Landau levels with both Rashba and Dresselhaus coupling

An electron in the continuum plane has H = ½π² + 0.4(σ_xπ_y − σ_yπ_x) + 0.8(σ_xπ_x − σ_yπ_y), with π = p + (−y, x) for a field B = 2, Pauli matrices σ and ħ = m = e = 1. With n the Landau index, the parity (−1)ⁿσ_z is conserved. Enclose E, the lowest Landau level of parity +1.

Bounds, including intermediate ones, are rounded outwards (lower ones down, upper ones up). Relative gaps and percentages come from the printed numbers.

The state (n, σ_z) has energy 2(n + ½). The Rashba term joins (n, ↑) to (n + 1, ↓), with the squared element 2·2·0.4²(n + 1) = 0.64(n + 1). The Dresselhaus term joins (n, ↓) to (n + 1, ↑), with 2.56(n + 1). The sector is a chain with energies aᵢ and bonds bᵢ from i to i + 1:
i | n, spin | aᵢ | bᵢ²
0 | 0, ↑ | 1 | 0.64
1 | 1, ↓ | 3 | 5.12
2 | 2, ↑ | 5 | 1.92
3 | 3, ↓ | 7 | 10.24
4 | 4, ↑ | 9 | 3.2
5 | 5, ↓ | 11 | 15.36
6 | 6, ↑ | 13 | 4.48
7 | 7, ↓ | 15 | 20.48

Completing the square on the lowering operator leaves 1 − 0.32 = 0.68 for ↑ and 1 − 1.28 = −0.28 for ↓, so H ≥ −0.28.

Cutting the chain gives upper bounds. For lower bounds, Cauchy–Schwarz trades each bond b of the tail for shifts −w and −b²/w of its two sites. If the tail then stays above ε, there are at most as many levels below ε as negative pivots dᵢ = aᵢ − ε − bᵢ²/dᵢ₊₁.

Keep 3 sites, with w alternating between 0.37 and 1.3 from b₂ on. Site 3 becomes 7 − 1.3 − 1.92/0.37 ≥ 0.510, and site 4 becomes 9 − 0.37 − 10.24/1.3 ≥ 0.753. Every two sites these rise by 0.54 and 0.062. At ε = 0.494:
  d₂ = 4.506 − 0.37 ≈ 4.136
  d₁ = 2.506 − 5.12/4.136 ≈ 1.2681
  d₀ = 0.506 − 0.64/1.2681 ≈ 0.0013
With no negative pivots, E ≥ 0.494. The plain cut at ε = 0.521 has
  d₂ = 4.479
  d₁ = 2.479 − 5.12/4.479 ≈ 1.335888
  d₀ = 0.479 − 0.64/1.335888 ≈ −0.000082
With one negative pivot, E ≤ 0.521.

Keep 6 sites, with w alternating between 1.3 and 0.34 from b₅ on. Site 6 becomes 13 − 0.34 − 15.36/1.3 ≥ 0.844615, and site 7 becomes 15 − 1.3 − 4.48/0.34 ≥ 0.523529. Every two sites these rise by 0.062 and 0.24. At ε = 0.495192:
  d₅ = 10.504808 − 1.3 ≈ 9.204808
  d₄ = 8.504808 − 3.2/9.204808 ≈ 8.1571636
  d₃ = 6.504808 − 10.24/8.1571636 ≈ 5.24946969
  d₂ = 4.504808 − 1.92/5.24946969 ≈ 4.139056769
  d₁ = 2.504808 − 5.12/4.139056769 ≈ 1.26781119
  d₀ = 0.504808 − 0.64/1.26781119 ≈ 0.00000097
With no negative pivots, E ≥ 0.495192. The plain cut at ε = 0.495229 has
  d₅ = 10.504771
  d₄ = 8.504771 − 3.2/10.5048 ≈ 8.20015
  d₃ = 6.504771 − 10.24/8.20015 ≈ 5.25601
  d₂ = 4.504771 − 1.92/5.25601 ≈ 4.139475
  d₁ = 2.504771 − 5.12/4.139475 ≈ 1.2678992
  d₀ = 0.504771 − 0.64/1.2678992 ≈ −0.00000099
With one negative pivot, E ≤ 0.495229.

In exact arithmetic, with gaps relative to the cyclotron energy 2:
sites | first w | lower | upper | relative gap | seconds
1 | 0.52 | 0.46 | 1.01 | 0.28 | 0.03
2 | 1.3 | 0.47 | 0.72 | 0.13 | 0.03
3 | 0.37 | 0.494 | 0.521 | 0.014 | 0.04
4 | 1.3 | 0.4949 | 0.5006 | 0.0029 | 0.03
5 | 0.35 | 0.49519 | 0.49547 | 1.4e-4 | 0.03
6 | 1.3 | 0.495192 | 0.495229 | 1.9e-5 | 0.04
8 | 1.3 | 0.495193813 | 0.495193912 | 5.0e-8 | 0.04

The eigenstate's weights on sites 0 to 5 are about 0.6550, 0.2608, 0.0779, 0.0054, 8.4e-4 and 3.1e-5 (uncertified). They give ⟨σ_z⟩ ≈ 0.468. Second-order perturbation theory from site 0 gives 1 − 0.64/2 ≈ 0.680, which is above the best upper bound by 9.2% of 2.

The first three levels of each parity:
parity | level | lower | upper
+1 | 1 | 0.49519 | 0.49520
+1 | 2 | 1.83182 | 1.83183
+1 | 3 | 4.20510 | 4.20511
−1 | 1 | 0.02873 | 0.02874
−1 | 2 | 2.49518 | 2.49519
−1 | 3 | 4.19265 | 4.19266
The ground level has parity −1, and the first gap lies between 0.46645 and 0.46647.